The spinless Salpeter equation for a particle of mass 1 in the Tietz potential

In the continuum in three dimensions (ħ = c = 1), H = √(p² + 1) + V(r), with V = −0.2/(r(1 + 0.005r)²). Bound the lowest level E for ℓ = 0 and 1. Gaps are relative to the binding energy below 1.

Bounds are rounded outwards (lower ones down, upper ones up). Gaps and other percentages come from the printed numbers.

Two local substitutes for the root give lower bounds. One is Herbst's inequality, which in the sector ℓ is |p| ≥ C/r with C = 2Γ(ℓ/2 + 1)²/Γ(ℓ/2 + ½)². It's applied after √(p² + 1) ≥ s|p| + √(1 − s²) for any s in [0, 1]. The other uses that the square root is operator monotone: for any φ(r), 1 + p² ≥ M = 1 + φ′ + (2ℓ + 2)φ/r − φ², so H ≥ V + √M if M ≥ 0. From above, the root lies below each tangent (1 + p² + μ²)/(2μ), which gives a Schrödinger operator, and Ritz's method can take it exactly in momentum space. All bounds are proved in interval arithmetic. Brackets show the gap to the best bound on the other side.

For ℓ = 0, where the binding energy is about 0.0190 (uncertified):
- With C = 2/π and s = 0.32, V + 0.32C/r ≥ 0, with its minimum at r → ∞, and the mass adds about 0.94742, so E ≥ 0.9474 (177%).
- φ = 0.06/r + 0.199r/√(0.04 + r²) gives M = 0.0564/r² + 1 + 0.57312/√(0.04 + r²) − 0.039601r²/(0.04 + r²) − 0.199r²/(0.04 + r²)^(3/2) and E ≥ 0.9799 (5.9%), tightest at r ≈ 2.2 and ∞.
- φ = 0.06/r + 0.196r/√(0.04 + r²) + 0.00197r e^(−0.1r) gives M = 0.0564/r² + 1 + 0.0056736e^(−0.1r) − 0.000197r e^(−0.1r) − 0.0000038809r²e^(−0.2r) + 0.56448/√(0.04 + r²) − 0.00077224r²e^(−0.1r)/√(0.04 + r²) − 0.038416r²/(0.04 + r²) − 0.196r²/(0.04 + r²)^(3/2) and E ≥ 0.98058 (2.3%), tightest at r ≈ 2.0 and 12.
- φ = 0.065/r + 0.1601r/√(0.04 + r²) + 0.0017r e^(−0.1r) + 0.03526r/√(1 + r²) gives E ≥ 0.98073 (1.5%), tightest at r ≈ 0.61, 2.6, 10 and ∞.
- The best φ solves a Klein–Gordon problem: a validated node count shows 1 + p² ≥ max(0.9808 − V, 0)², so E ≥ 0.98080 (1.2%).
- The nonrelativistic tangent μ = 1 adds 1 to the level of p²/2 + V, at most −0.018105, so E ≤ 0.98190 (5.8%).
- The tangent μ = 1.02 adds about 1.000196 to the level of p²/2.04 + V, at most −0.018503, so E ≤ 0.98170 (4.7%).
- The radial function e^(−0.21r) has ⟨V⟩ ≈ −0.040101 and ⟨p²⟩ = 0.0441, so Jensen's inequality would put its kinetic term below 1.021813. Its momentum density, ∝ p²/(p² + 0.0441)⁴, gives about 1.021245, so E ≤ 0.98115 (1.8%).
- Polynomials of 4, 6 and 8 terms times e^(−0.4r) give E ≤ 0.981135, 0.981030 and 0.981019 (1.6 s).
So 0.98080 ≤ E ≤ 0.981019, a gap of 1.2%. The last Ritz step gained 5.0% of that.

For ℓ = 1, where the binding energy is about 0.00334 (uncertified):
- With C = π/2 and s = 0.13, V + 0.13C/r ≥ 0, with its minimum at r → ∞, and the mass adds about 0.991514, so E ≥ 0.99151 (154%).
- φ = 1.5/r gives M = 2.25/r² + 1 and E ≥ 0.99291 (112%), tightest at r ≈ 11.
- φ = 0.48/r + 0.084r/√(100 + r²) gives M = 1.2096/r² + 1 + 0.33936/√(100 + r²) − 0.007056r²/(100 + r²) − 0.084r²/(100 + r²)^(3/2) and E ≥ 0.99646 (5.9%), tightest at r ≈ 15 and ∞.
- φ = 0.44/r + 0.082r/√(100 + r²) + 0.00037r e^(−0.02r) gives M = 1.1264/r² + 1 + 0.0015244e^(−0.02r) − 0.0000074r e^(−0.02r) − 0.0000001369r²e^(−0.04r) + 0.33784/√(100 + r²) − 0.00006068r²e^(−0.02r)/√(100 + r²) − 0.006724r²/(100 + r²) − 0.082r²/(100 + r²)^(3/2) and E ≥ 0.996597 (1.8%), tightest at r ≈ 8.8 and 32.
- The best φ gives E ≥ 0.99665559 (0.0070%).
- The nonrelativistic tangent μ = 1 adds 1 to the level of p²/2 + V, at most −0.003317427, so E ≤ 0.99668258 (0.81%).
- The tangent μ = 1.0048 adds about 1.000011465 to the level of p²/2.0096 + V, at most −0.003340125, so E ≤ 0.99667134 (0.47%).
- The radial function r e^(−0.098r) has ⟨V⟩ ≈ −0.008118612 and ⟨p²⟩ = 0.009604, so Jensen's inequality would put its kinetic term below 1.004790526. Its momentum density, ∝ p⁴/(p² + 0.009604)⁶, gives about 1.004775966, so E ≤ 0.99665736 (0.053%).
- Polynomials of 4, 6 and 8 terms times r e^(−0.15r) give E ≤ 0.996659118, 0.996655893 and 0.996655823 (1.8 s).
So 0.99665559 ≤ E ≤ 0.996655823, a gap of 0.0070%. The last Ritz step gained 30% of that.

The step from ℓ = 0 to ℓ = 1 is therefore between 0.01563 and 0.01586.